Weighted cluster bounds for the spinless model with two repulsions on the body-centred cubic lattice at n = 3/8

Spinless fermions move on an infinite three-dimensional lattice. The bond vectors, in the lattice basis, are of two types:
  α: (1,0,0), (0,1,0), (0,0,1), (1,1,1), with t = 1, V = 6
  β (farther pairs): (1,1,0), (1,0,1), (0,1,1), with t = 0, V = 1.5
Each site has 14 bonds.

  H = Σ_bonds [−t T_ij + V n_i n_j],

with T_ij = c†_i c_j + h.c. and n_i = c†_i c_i. There are n = 3/8 fermions per site, and e is the ground-state energy per site. How well do clusters of 2 to 14 sites bound e from below?

Bounds are rounded outwards (lower ones down, upper ones up). Unless stated otherwise, gaps and percentages come from the printed numbers.

Single bonds. First write H as a sum of two-site operators h.
  α, 4 per cell: h = −T_12 + 6 n_1 n_2. With N = 0 to 2 fermions the lowest levels are 0, −1 and 6.
  β, 3 per cell: h = 1.5 n_1 n_2. The levels are 0, 0 and 1.5.
The minima add, so e ≥ 4 × (−1) + 3 × (0) = −4.0000.

Upper bounds come from trial states. Uncorrelated sites, filled at random, have energy 513/128. A Hartree–Fock state in a doubled cell (densities that differ by up to 0.72 on equivalent sites) gives e ≤ 1.0659. Separate rods holding 4/7 of the bonds, in matrix-product states of bond dimension 20, give e ≤ 1.7323. A gap is the distance from a lower bound to 1.0659, relative to the energy 513/128 − 1.0659 ≈ 2.9419 gained over the uncorrelated sites.

Anderson's clusters. Averaging a ground state over the lattice's symmetries keeps its energy and gives equivalent terms equal means. So if a cluster operator h has the same total coefficient, for each type of term, as one cell of H − μ Σ n_i, then e − 0.375μ = ⟨h⟩, which is at least the lowest level λ of h over all sectors of particle number. Each bound has its own best μ, and a cluster's means refer to a mixture of the lowest states of h with the right density. The table gives the lower bound on e when each total is shared equally, and when the shares are optimized. Sites are named by position, so 100 is the site at (1,0,0).
row | sites | shape | bonds | largest sector | equal weights | optimized | gap | seconds
(a) | 000 001 011 | triangle | 2α 1β | 3 | −2.0308 | −1.9951 | 104% | <0.1
(b) | 000 001 011 111 | complete graph | 4α 2β | 6 | −0.3083 | −0.3083 | 47% | <0.1
(c) | 000 001 010 011 111 | seven triangles | 6α 3β | 10 | −0.5942 | 0.2244 | 29% | <0.1
(d) | 000 001 011 101 111 112 | twelve triangles | 8α 5β | 20 | 0.0622 | 0.4623 | 21% | <0.1
(e) | 000 001 010 011 101 111 112 | 15 triangles | 10α 6β | 35 | −0.3095 | 0.4933 | 19% | 0.2
(f) | 000 001 010 011 100 101 111 | 13 triangles | 10α 5β | 35 | −0.6616 | 0.4170 | 22% | 0.1
(g) | 000 001 010 011 100 101 110 111 | 18 triangles | 13α 6β | 70 | −0.4600 | 0.5502 | 18% | 0.2
(h) | 000 001 002 011 012 101 102 111 112 | 23 triangles | 15α 8β | 126 | −0.1497 | 0.6030 | 16% | 0.4
(i) | 000 001 002 011 012 101 102 111 112 113 | 28 triangles | 17α 10β | 252 | −0.1059 | 0.6412 | 14% | 0.6
(j) | 000 001 010 011 012 021 111 112 121 122 | 28 triangles | 17α 10β | 252 | 0.0119 | 0.6435 | 14% | 0.8
(k) | 000 001 002 011 012 101 102 111 112 122 212 222 | 38 triangles | 22α 13β | 924 | −0.1466 | 0.6999 | 12% | 2
(l) | 000 001 010 011 100 101 110 111 112 121 122 211 | 38 triangles | 22α 13β | 924 | 0.0058 | 0.6991 | 12% | 2
(m) | 000 001 010 011 100 101 110 111 112 121 122 211 212 222 | 52 triangles | 28α 17β | 3432 | −0.0583 | 0.7468 | 11% | 4
With equal weights (c), (e), (f), (g), (h), (i), (j), (k), (l) and (m) each lose to some smaller cluster. Optimized, (c) with 5 sites beats every equal-weight row.

Number the sites as listed, from 1. Row (a) has bonds α 12 23, β 13. Its optimized weights, at μ = 17.14, round to
  h = −4(T_12 + T_23)/2 + 24(n_1 n_2 + n_2 n_3)/2 + 4.5 n_1 n_3 − 12.06(n_1 + n_3)/2 − 5.08 n_2.
With 0, 1, 2, … fermions the lowest levels are about 0.00, −8.423, −8.419, 11.36. The proved minimum gives e ≥ −8.4231 + 17.14 × 0.375 = −1.9956. A separate certificate, not shown, has less rounded coefficients, and its own minimum over all particle numbers gives −1.9951.

Row (c) has bonds α 12 13 15 24 34 45, β 14 25 35. Its optimized weights, at μ = 11.28, round to
  h = −2.91(T_12 + T_13 + T_24 + T_34)/4 − 1.09(T_15 + T_45)/2 + 15.12(n_1 n_2 + n_1 n_3 + n_2 n_4 + n_3 n_4)/4 + 8.88(n_1 n_5 + n_4 n_5)/2 + 2.09 n_1 n_4 + 2.41(n_2 n_5 + n_3 n_5)/2 − 5.3(n_1 + n_4)/2 − 3.26(n_2 + n_3)/2 − 2.72 n_5.
The levels are about 0.00, −4.004, −4.010, −4.004, 5.18, 17.22. The proved minimum gives e ≥ −4.0100 + 11.28 × 0.375 = 0.2200. A separate certificate with less rounded coefficients gives 0.2244.

Row (d) has bonds α 12 15 23 24 26 35 45 56, β 13 14 25 36 46. Its optimized weights, at μ = 10.15, round to
  h = −4(T_12 + T_15 + T_23 + T_24 + T_26 + T_35 + T_45 + T_56)/8 + 24(n_1 n_2 + n_1 n_5 + n_2 n_3 + n_2 n_4 + n_2 n_6 + n_3 n_5 + n_4 n_5 + n_5 n_6)/8 + 2.43(n_1 n_3 + n_1 n_4 + n_3 n_6 + n_4 n_6)/4 + 2.07 n_2 n_5 − 5.49(n_1 + n_3 + n_4 + n_6)/4 − 4.66(n_2 + n_5)/2.
The levels are about 0.00, −3.344, −3.346, −3.342, −3.341, 6.29, 18.35. The proved minimum gives e ≥ −3.3465 + 10.15 × 0.375 ≥ 0.4597. A separate certificate with less rounded coefficients gives 0.4623.

Row (h) has bonds α 12 18 23 24 26 29 35 37 45 48 59 67 68 79 89, β 14 16 25 27 28 39 49 69. In its certificate, at μ = 10.21, h is the sum over rows of the coefficient times the average of the operators.
operators | equal share | mean at equal shares (uncertified) | optimized coefficient, rounded
T_ij on α bonds, total −4:
  T_12 | 1/15 | 0.21 | −0.24
  T_18 | 1/15 | 0.64 | −0.17
  T_23 | 1/15 | 0.06 | −0.28
  T_24, T_26 | 2/15 | 0.08 | −0.71
  T_29 | 1/15 | 0.05 | −0.38
  T_35, T_37 | 2/15 | 0.33 | −0.38
  T_45, T_67 | 2/15 | 0.52 | −0.39
  T_48, T_68 | 2/15 | 0.19 | −0.62
  T_59, T_79 | 2/15 | 0.16 | −0.49
  T_89 | 1/15 | 0.07 | −0.34
n_i n_j on α bonds, total 24:
  n_1 n_2 | 1/15 | 0.01 | 1.27
  n_1 n_8 | 1/15 | 0.02 | 1.06
  n_2 n_3 | 1/15 | 0.01 | 1.48
  n_2 n_4, n_2 n_6 | 2/15 | 0.01 | 3.75
  n_2 n_9 | 1/15 | 0.0003 | 3
  n_3 n_5, n_3 n_7 | 2/15 | 0.04 | 1.98
  n_4 n_5, n_6 n_7 | 2/15 | 0.02 | 2.87
  n_4 n_8, n_6 n_8 | 2/15 | 0.02 | 3.7
  n_5 n_9, n_7 n_9 | 2/15 | 0.01 | 2.79
  n_8 n_9 | 1/15 | 0.003 | 2.1
n_i n_j on β bonds, total 4.5:
  n_1 n_4, n_1 n_6 | 1/4 | 0.36 | 0.27
  n_2 n_5, n_2 n_7 | 1/4 | 0.02 | 0.78
  n_2 n_8 | 1/8 | 0.003 | 1.4
  n_3 n_9 | 1/8 | 0.01 | 0.41
  n_4 n_9, n_6 n_9 | 1/4 | 0.01 | 1.64
n_i, total −10.21:
  n_1 | 1/9 | 0.72 | −0.42
  n_2 | 1/9 | 0.03 | −2.46
  n_3 | 1/9 | 0.39 | −0.5
  n_4, n_6 | 2/9 | 0.40 | −2.1
  n_5, n_7 | 2/9 | 0.58 | −1.01
  n_8 | 1/9 | 0.25 | −1.5
  n_9 | 1/9 | 0.04 | −2.22
The levels are about 0.00, −2.96, −3.227, −3.228, −3.228, −3.226, −0.02, 3.36, 8.89, 18.29. The proved minimum gives e ≥ −3.2285 + 10.21 × 0.375 ≥ 0.6002. A separate certificate with less rounded coefficients gives 0.6030. Equal weights let ⟨n_1⟩ exceed ⟨n_2⟩ by 0.69, and the optimum brings both to about 0.38.

Reweighting (h) gains 0.7527, or 62% of its gap at equal weights. By the unrounded bounds of separate runs, reweighting only n_i gives 83% of that gain, only T_ij gives 43% and only n_i n_j gives 24%. Reweighting all but n_i gives 54%, all but T_ij gives 97% and all but n_i n_j gives 88%.

The gap 0.4629 of (h) splits among the terms of H by the difference of their uncertified means:
term | coefficient per site | mean in the bound | in the best trial state | part of the gap
T_ij on α bonds | −4 | 0.23028 | 0.07783 | 0.610
n_i n_j on α bonds | 24 | 0.02031 | 0.00794 | −0.297
n_i n_j on β bonds | 4.5 | 0.23039 | 0.26371 | 0.150

Result: 0.7468 ≤ e ≤ 1.0659, a gap of 11%. The lower bound comes from row (m), by a separate certificate that is not shown.